Onsager's bound for 55 ions in a round harmonic trap

55 classical point ions move in three dimensions: 40 of kind A (charge q = 1) and 15 of kind B (charge q = 13). A pair at distance r has the energy qq′/r, and the trap gives each particle qρ²/2, where ρ is its distance from the centre. Enclose the lowest energy E₀.

Bounds are rounded outwards (lower ones down, upper ones up). Gaps come from the printed bounds.

Onsager's idea is to smear each charge over a ball of radius a. By Newton's theorem that can only lower the repulsions, and it adds the self-energy 3q²/(5a). The result is a charged fluid, whose energy is convex in its density, so it can't lie below the fluid's equilibrium.

The fluid. A layer that encloses the charge y balances at ρ³ = y, and adds (3/2)(y²)^(1/3) per unit charge, whose integral is 0.9(y⁵)^(1/3). Here y runs from 0 to 235, so ρ runs from 0 to 6.171 and the energy is 8054.198.

Smearing also raises a particle's trap energy by (3/10)qa². The two costs are least at a³ = q, when the ball has the fluid's density, and then total 0.9q²/a. The table uses the unrounded a.
kind | a | cost each | cost in all
A | 1 | 0.9 | 36.000
B | 2.3513 | 64.68667 | 970.300
Subtracting 1006.300 gives E₀ ≥ 7047.89.

The best of 300 numerical descents gives 7047.89 ≤ E₀ ≤ 7056.89. Its particles lie at these ρ:
kind | fluid | crystal | 2a | median distance to the nearest particle of any kind
A | 0.00–6.17 | 40 at 5.50–5.62 | 2.00 | 1.79
B | 0.00–6.17 | 1 at 0.004, 14 at 4.19–4.42 | 4.70 | 2.91

Overlapping balls account for 13.4% of the gap (uncertified, from unrounded values): 32 AA pairs within 2.00, the closest at 1.70 (0.1%); 86 AB pairs within 3.35, the closest at 2.86 (2.1%) and 50 BB pairs within 4.70, the closest at 3.93 (11.2%). The rest is the smeared crystal's energy above the fluid's. Relative to the correlation energy, 997.3, by which the crystal undercuts the 8054.198 of the fluid, the gap is 0.90%. Other shapes, each at its best size, do no better:
smearing | lower bound | gap
hollow spheres | 6997.6 | 5.9%
Gaussian clouds | 7013.7 | 4.3%
balls of one radius, 2.221 | 7010.7 | 4.6%

By the virial theorem the trap holds a third of E₀, so in any ground state its energy is between 2349.29 and 2352.30.